Three proposed lower bounds for 9 electrons (7 up, 2 down) in a 3D trap

In the 3D continuum and in oscillator units, 9 electrons (7 up, 2 down) have H = Σ (pᵢ² + rᵢ²)/2 + Σ 0.3/rᵢⱼ, with 36 pairs. E is the lowest energy.
Test these claims.
(a) Use 1/r ≥ 3/(2·2.5) − r²/(2·2.5³) and Σ rᵢⱼ² ≤ 9Σ rᵢ², then fill the softened oscillator: E ≥ (47/2)·√(1 − 2.7/2.5³) + 16.2/2.5.
(b) The oscillator shells give at least 47/2, and by convexity the classical potential energy is at least 16.2/2.7^(1/3), so E ≥ 47/2 + 16.2/2.7^(1/3).
(c) Keep 0.8 of the trap with the kinetic energy, which scales the energy without repulsion, 47/2, and 0.2 with the repulsion, for a classical minimum: E ≥ (47/2)·√0.8 + 0.2^(1/3)·16.2/2.7^(1/3).

Final and intermediate bounds are rounded outwards (lower ones down, upper ones up), with their coefficients rounded in the safe direction. Gaps come from the printed bounds.

1. A determinant. Fill the unit oscillator's orbitals, labelled by Cartesian quanta: (0,0,0) (1,0,0) (0,1,0) (0,0,1) (1,1,0) (1,0,1) (0,1,1) for spin up; (0,0,0) (0,1,0) for spin down. The pair distribution follows from the form factors ⟨a|e^(ik·r)|b⟩, quoted without e^(−x/2), where x = k²/2. Each mode contributes the Laguerre polynomial Lₙ(y) on the diagonal, and the squared modulus (m!/n!)y^(n−m)[Lₘ^(n−m)(y)]² between m < n quanta, with y half the square of that component of k.
Averaged over directions, the square of the diagonal form factors' sum is 81 − 60x + 14.8x² − 4x³/3 + x⁴/21.
Exchange removes the sum of all squared moduli, 7 + 2.2x² − 2x³/35 + x⁴/21 (spin up) and 2 + x²/5 (spin down).
Halving the rest, Σ⟨e^(ik·rᵢⱼ)⟩ = (36 − 30x + 6.2x² − 67x³/105)e^(−x). By Fourier transformation, xʲe^(−x) adds to ⟨rˢ⟩ the Gaussian's value times (−s/2)(1 − s/2)…(j − 1 − s/2).
In Σ⟨1/rᵢⱼ⟩ the powers of x count as 1, 1/2, 3/4, 15/8 times √(2/π), which gives (36 − 15 + 4.65 − 67/56)·√(2/π) ≤ 19.512.
No particle can lose a quantum, so the centre of mass is in its ground state, and the relative motion has the oscillator energy 10 + 12 = 22, half of it kinetic.

2. The upper bound. Stretching only the relative coordinates by t gives ⟨H⟩ ≤ 3/2 + 11/t² + 11t² + 5.8536/t. At t = 1.06, E ≤ 29.172.

3. A bound that holds. 1/r is convex in r², so 1/r ≥ 3/(2d) − r²/(2d³) for any d > 0, which leaves a solvable oscillator. The sum of rᵢⱼ² is the particle number times the sum of squared distances from the centre of mass, so only the relative modes soften, to a frequency Ω. Here Ω² = 1 − 2.7/d³ and the constant is 16.2/d. Filling shells, the relative modes give at least 22Ω. At and near the optimized d:
d = 2.2: Ω = √(1 − 2.7/2.2³) ≥ 0.8639 and E ≥ 3/2 + 22·0.8639 + 16.2/2.2 ≥ 27.869
d = 2.5: Ω = √(1 − 2.7/2.5³) ≥ 0.9095 and E ≥ 3/2 + 22·0.9095 + 16.2/2.5 = 27.989
d = 3.1: Ω = √(1 − 2.7/3.1³) ≥ 0.9536 and E ≥ 3/2 + 22·0.9536 + 16.2/3.1 ≥ 27.705

4. The claims.
(a) comes to 27.853 (rounded down), and is sound. It softens the centre of mass too, which step 3 avoids.
(b) comes to 35.133 (rounded down), and is false: the trial state lies at least 5.961 below it. Both numbers use the whole trap.
(c) comes to 27.822 (rounded down), and is sound. The trap is at least Σ rᵢⱼ²/18, and each of the 36 terms 0.2r²/18 + 0.3/r is bounded by its own minimum.

Result: 27.989 ≤ E ≤ 29.172. Relative to the trial energy's rise above the free level, 29.172 − 47/2 = 5.672, the gaps are 20.9% (tangent), 23.3% (claim (a)) and 23.8% (claim (c)).